15 + 12 unequal charges on the sphere S² with the Gaussian core exp(−3r²)

27 classical particles lie on the unit sphere in ℝ³: 15 of kind A with charge q = 1 and 12 of kind B with charge q = 10. A pair at chord distance r has the energy qq′ times exp(−3r²). Enclose the lowest total energy E₀.

Bounds are rounded outwards (lower ones down, upper ones up). Unless stated otherwise, gaps come from the printed bounds, and shares of the gap are rounded so that they add up.

With t = x·y = 1 − r²/2, two unit charges have f(t) = exp(6t − 6). The zonal polynomials of S² are P₁ = t, P₂ = (3t² − 1)/2, P₃ = (5t³ − 3t)/2, P₄ = (35t⁴ − 30t² + 3)/8, … By the addition theorem, Σ_ij z_i z_j P_k(t_ij) ≥ 0 for any weights z.

First take z = q. Then any h = Σ c_k P_k ≤ f with c₁, c₂, … ≥ 0 gives E₀ ≥ [18225c₀ − 1215h(1)]/2, as Σq = 135 and Σq² = 1215. That is the Delsarte–Yudin problem for M = 15 equal particles. If their low multipoles vanished, a particle's partners would have Σ t^j = M⟨t^j⟩ − 1, with the uniform average ⟨t^j⟩, that is −1, 4, −1, 2, −1, 1.1429, … The best h of degree m touches f at the nodes t of their Gauss or Radau rule, with weights w, and proves 607.5 Σ w f. The table uses the unrounded t and w.
m | t (w) | f(t) | lower bound
1 | −1/14 (14) | 0.001615 | 13
2 | −1 (3.44), 3/13 (10.56) | 6.144×10⁻⁶, 0.009898 | 63
3 | −0.621 (6.74), 0.439 (7.26) | 5.971×10⁻⁵, 0.03456 | 152.6
4 | −1 (1.43), −0.385 (6.74), 0.519 (5.83) | 6.144×10⁻⁶, 0.0002453, 0.05574 | 198.5
5 | −0.836 (3.1), −0.217 (5.76), 0.552 (5.14) | 1.649×10⁻⁵, 0.0006753, 0.06811 | 214.9

A single h touches f at the same t for all pairs, whatever their charges. Instead give pairs of the kinds a and b their own h_ab = c_ab + Σ G_k[a, b] P_k ≤ f. If the matrices G_k are positive semidefinite, each multipole term T_k = ½ Σ_ij q_i q_j G_k[a_i, a_j] P_k(t_ij) is nonnegative, and E is a constant plus Σ_pairs qq′(f − h_ab) + Σ T_k. A certificate of degree 4, checked in interval arithmetic, is
h_AA = 0.05329 + 0.1986 P₁ + 0.2204 P₂ + 0.1982 P₃ + 0.123 P₄
h_AB = 0.0565 + 0.1529 P₁ + 0.1633 P₂ + 0.1191 P₃ + 0.052 P₄
h_BB = 0.04754 + 0.1178 P₁ + 0.121 P₂ + 0.0776 P₃ + 0.0266 P₄
The G_k pass an exact positivity test, with determinants 1.7×10⁻⁵, 1.5×10⁻⁶, 0.0012, 0.00057. The constant is qq′c_ab for each pair, less ½q² Σ_k G_k[a, a] for each particle:
E₀ ≥ 105 × 0.05329 + 1800 × 0.0565 + 6600 × 0.04754 − 7.5 × 0.7402 − 600 × 0.343 = 209.70795.

Semidefinite programs give the best certificates. The middle columns are the dual optimum's nearest shell with at least 0.05 partners, as t (partners), and are uncertified.
degree | A around A | A around B | B around B | lower bound | seconds
1 | 0.046 (14) | −0.02 (15) | −0.087 (11) | 14 | 0.08
2 | 0.398 (11.88) | 0.302 (11) | 0.208 (8.36) | 65 | 0.1
4 | 0.785 (11) | 0.607 (4.93) | 0.481 (4.91) | 210.2 | 0.2
6 | 0.907 (8.8) | 0.613 (4.28) | 0.51 (4.46) | 231.60 | 0.3
9 | 0.943 (6.53) | 0.61 (3.44) | 0.517 (4.45) | 233.68 | 0.4
15 | 1 (2.53) | 0.609 (3.48) | 0.517 (4.44) | 233.79 | 0.7
24 | 1 (2.47) | 0.609 (3.48) | 0.518 (4.44) | 233.80 | 1.2

The best of 800 numerical descents has its nearest pairs in these ranges (up to four in a row).
pairs | t (partners) | energy of all such pairs
A around A | 1 (2.8), 0.82 to 0.79 (5.87), 0.39 to 0.35 (3.73), −0.22 (1.6) | 34.84
A around B | 0.71 to 0.61 (3.75), 0.17 to 0.11 (1.83), 0.04 to 0.01 (1.25), −0.07 (0.67) | 60.62
B around B | 0.57 to 0.35 (4.5), −0.0002 to −0.1 (0.5), −0.22 to −0.44 (3.5), −0.51 to −0.65 (1) | 141.35
So 233.80 ≤ E₀ ≤ 236.81. Relative to the upper bound, the gap is 9.3% with a single h of degree 5, and with matrices 94% at degree 1, 73% at 2, 11% at 4, 2.2% at 6, 1.3% at 9, 1.3% at 15 and 1.3% at 24.

From unrounded values, the last gap comes from f − h on BB pairs (35%), f − h on AB pairs (19%), T₆ (12%), T₉ (6%) and other terms, each no larger (28% in all). In the degree-24 certificate, the top eigenvectors of G₁, G₂, …, times the charges, weight a B 8.11, 7.89, 7.16, 6.32, 4.13, 0.7, −0.92, −5.42 times as much as an A, against the charge ratio 10.